BH₃⁷⁺ as a triangle with a tail: a two-sided bound from Temple's inequality, with the next level bounded by Sturmians

An electron moves around these fixed nuclei, with positions (x, y, z) in bohr:
  1: charge 5 at (0.001, 0, 0)
  2: charge 1 at (−0.172, 0.1, 0)
  3: charge 1 at (−0.172, −0.1, 0)
  4: charge 1 at (0.206, 0, 0)
E is the ground-state energy. In atomic units, without the constant repulsion between the nuclei, H = −∇²/2 + V, where V is the sum over the nuclei of −(charge)/(distance from the nucleus). Write Δ for ∇².
A variational calculation with many Gaussians gives E ≈ −24.206 (computed). It guides the search, but the proof does not rely on it. The task is to bound E from both sides, without a basis set. Proved bounds are rounded outwards at each step, and the window comes from the printed bounds.

Let E₁ be the next level among states that are even in y and z, as the lowest one is. On these states (H − E)(H − E₁) ≥ 0, as no level lies between. For a trial state with mean ⟨H⟩ < E₁ and variance σ² = ⟨H²⟩ − ⟨H⟩², that gives
  ⟨H⟩ − σ²/(E₁ − ⟨H⟩) ≤ E ≤ ⟨H⟩ (Temple's inequality).
E₁ may be replaced by a proved lower bound that is still above ⟨H⟩, but not by a variational estimate, which is too high. So first bound E₁ from below.

Let T = (k² − ∇²)/2. By the Birman–Schwinger principle, H has as many levels below −k²/2 as −kT⁻¹V has eigenvalues above k. For one nucleus of charge Z, that operator's eigenvalues are Z/n, and its eigenfunctions are the Sturmians of shell n, which are hydrogen-like orbitals that all have the exponent k. Keep the shells n ≤ N on each nucleus, and raise its other eigenvalues to Z/(N + 1). In the inner product ⟨f|T|g⟩, that gives
  −kT⁻¹V ≤ C + F,
where the number C is the sum of Z/(N + 1) over the nuclei, and F is the sum of Z(1/n − 1/(N + 1)) times the projection on each shell that is kept. F has finite rank, so its eigenvalues are those of a small matrix of the Sturmians' overlaps. These are polynomials times exponentials, such as (1 + kR) exp(−kR) for two 1s Sturmians a distance R apart. If C plus F's second largest eigenvalue on these states is at most k, then E₁ ≥ −k²/2. Each step tries one more shell on each group of nuclei, up to N = 3, and keeps the best if it gains enough. Here are the smallest such k, rounded up, as shells are added, where N is listed for the groups of nuclei {1}, {2, 3} and {4}:
  N | size of the matrix | C | k | F's two largest eigenvalues | −k²/2, rounded down
  1, 1, 1 | 3 | 4.000 | 4.32 | 3.469, 0.314 | −9.4
One more step, not shown, raises the bound by less than 5% of its distance from the computed E, so it is not kept. At k = 4.32, the condition was verified in interval arithmetic, which proves E₁ ≥ −9.4.

Terms that are alike share a coefficient, and are written as sums:
  Σ is over all the nuclei
  Σ_A is over nucleus 1
  Σ_B is over nuclei 2 and 3
  Σ_C is over nucleus 4
  Σ_K is over the pairs (1, 2) and (1, 3), 0.20 apart
  Σ_L is over the pair (1, 4), 0.21 apart
  Σ_M is over the pair (2, 3), 0.20 apart
Inside a sum, a is the electron's distance from the first nucleus and b from the second. So |∇a| = 1 and Δa = 2/a, and c = ∇a·∇b is the cosine of the angle between the directions to the two nuclei. Also r² = x² + y² + z².

Now take ψ = P, with P a combination of Slater-like functions, so that Hψ = VP − ΔP/2. The variance is the mean square of Hψ/ψ − ⟨H⟩, the deviation of the local energy. The tables of regions show where that is large, but do not steer the search. Each round scans a fixed list of functions, with exponents and constants sized from the variational calculation, skipping any that are nearly combinations of those in use. Of the candidates that do not raise ⟨H⟩ too far, it keeps the one that gives the least σ². The others shown are sampled afterwards, favouring a low σ² or ⟨H⟩ but leaving out near-ties with the one kept. These rounds are only computed, and the last state is then treated rigorously.

Using the computed E, draw an exponent at random near 0.9√(−2E), and round it. Start with equal orbitals on all the nuclei, P = Σ(exp(−6.6a)).
Then ⟨H⟩ ≈ −22.2 and σ² ≈ 320. Temple's correction is about 320/13 ≈ 25.

Round 1. The variance comes from these regions:
  region | probability | share of σ² | mean deviation there
  within 0.05 of nucleus 1 | 1% | 9% | −49
  within 0.05 of nucleus 2 or 3 | 2% | 39% | 70
  within 0.05 of nucleus 4 | 1% | 22% | 90
  in between | 94% | 30% | −1
  over 0.5 from every nucleus | 2% | under 0.5% | −1.1
Some of the candidates have these Laplacians:
  f = Σ_C(a exp(−20a)), Δf = Σ_C((2/a − 80 + 400a) exp(−20a)).
  f = Σ_A(exp(−6.6a)), Δf = Σ_A((43.56 − 13.2/a) exp(−6.6a)).
  f = Σ_B(exp(−6.6a)/(0.2 + a)), Δf = Σ_B((−13.2/(a(0.2 + a)) + 43.56/(0.2 + a) − 2/(a(0.2 + a)²) + 13.2/(0.2 + a)² + 2/(0.2 + a)³) exp(−6.6a)).
  f = Σ_L(b exp(−6.6a)), Δf = Σ_L((2/b − 13.2b/a + 43.56b − 13.2c) exp(−6.6a)).
  f = Σ_M(exp(−3.3a − 3.3b)), Δf = Σ_M((−6.6/a − 6.6/b + 21.78(1 + c)) exp(−3.3a − 3.3b)).
  f = Σ_K(exp(−5.28a − 1.32b)), Δf = Σ_K((−10.56/a − 2.64/b + 1.7424(17 + 8c)) exp(−5.28a − 1.32b)).
With the coefficients that minimize σ² for each of the 90 candidates, the results include:
  function | its coefficient | ⟨H⟩ | σ²
  Σ_C(a exp(−20a)) | 4.0 | −22.06 | 306
  Σ_A(exp(−6.6a)) | 6.7 | −24.14 | 28.3
  Σ_B(exp(−6.6a)/(0.2 + a)) | −0.11 | −22.66 | 187
  Σ_L(b exp(−6.6a)) | 14 | −22.57 | 76.0
  Σ_M(exp(−3.3a − 3.3b)) | no gain (meaning under about 1%)
  Σ_K(exp(−5.28a − 1.32b)) | 12 | −24.11 | 6.25
Keep Σ_K(exp(−5.28a − 1.32b)). Rounded, P = Σ(exp(−6.6a)) + 12 Σ_K(exp(−5.28a − 1.32b)).
Then ⟨H⟩ ≈ −24.11 and σ² ≈ 6.3. Temple's correction is about 6.3/15 ≈ 0.42.

Round 2. The variance comes from these regions:
  region | probability | share of σ² | mean deviation there
  within 0.05 of nucleus 1 | 2% | 11% | 4
  within 0.05 of nucleus 2 or 3 | 1% | 17% | 8
  within 0.05 of nucleus 4 | under 0.5% | 2% | −6
  in between | 95% | 70% | −0.2
  over 0.5 from every nucleus | 2% | under 0.5% | 0.5
Some of the candidates have these Laplacians:
  f = Σ_K(exp(−5a − 5b)), Δf = Σ_K((−10/a − 10/b + 50 + 50c) exp(−5a − 5b)).
  f = Σ_L(exp(−6.6b)/(0.5 + a)), Δf = Σ_L((−13.2/(b(0.5 + a)) + 43.56/(0.5 + a) − 2/(a(0.5 + a)²) + 13.2c/(0.5 + a)² + 2/(0.5 + a)³) exp(−6.6b)).
  f = Σ_K(exp(−3.3a − 3.3b)), Δf = Σ_K((−6.6/a − 6.6/b + 21.78(1 + c)) exp(−3.3a − 3.3b)).
  f = Σ_L(a² exp(−6.6b)), Δf = Σ_L((6 − 13.2a²/b + 43.56a² − 26.4ac) exp(−6.6b)).
  f = Σ_L(exp(−5.28a − 1.32b)), Δf = Σ_L((−10.56/a − 2.64/b + 1.7424(17 + 8c)) exp(−5.28a − 1.32b)).
With the coefficients that minimize σ² for each of the 89 candidates, the results include:
  function | its coefficient | ⟨H⟩ | σ²
  Σ_K(exp(−5a − 5b)) | −2.4 | −24.159 | 2.19
  Σ_L(exp(−6.6b)/(0.5 + a)) | 1.3 | −24.158 | 4.53
  Σ_K(exp(−3.3a − 3.3b)) | −1.2 | −24.145 | 5.63
  Σ_L(a² exp(−6.6b)) | no gain
  Σ_L(exp(−5.28a − 1.32b)) | 8.8 | −24.200 | 1.34
Keep Σ_L(exp(−5.28a − 1.32b)). Rounded, P = Σ(exp(−6.6a)) + 10 Σ_K(exp(−5.28a − 1.32b)) + 9 Σ_L(exp(−5.28a − 1.32b)).
Then ⟨H⟩ ≈ −24.200 and σ² ≈ 1.3. Temple's correction is about 1.3/15 ≈ 0.087.
One more round finds a smaller σ², but it is below the search's preset floor on σ², so that state is not kept, and the search stops.

For the last state kept, integration with interval arithmetic on boxes, with separate bounds at the nuclei and far away, gives −24.2065 ≤ ⟨H⟩ ≤ −24.1926 and σ² ≤ 1.37. Temple's correction is at most 1.37/14.7 ≤ 0.0932, which proves −24.2997 ≤ E ≤ −24.1926, a window of 0.11.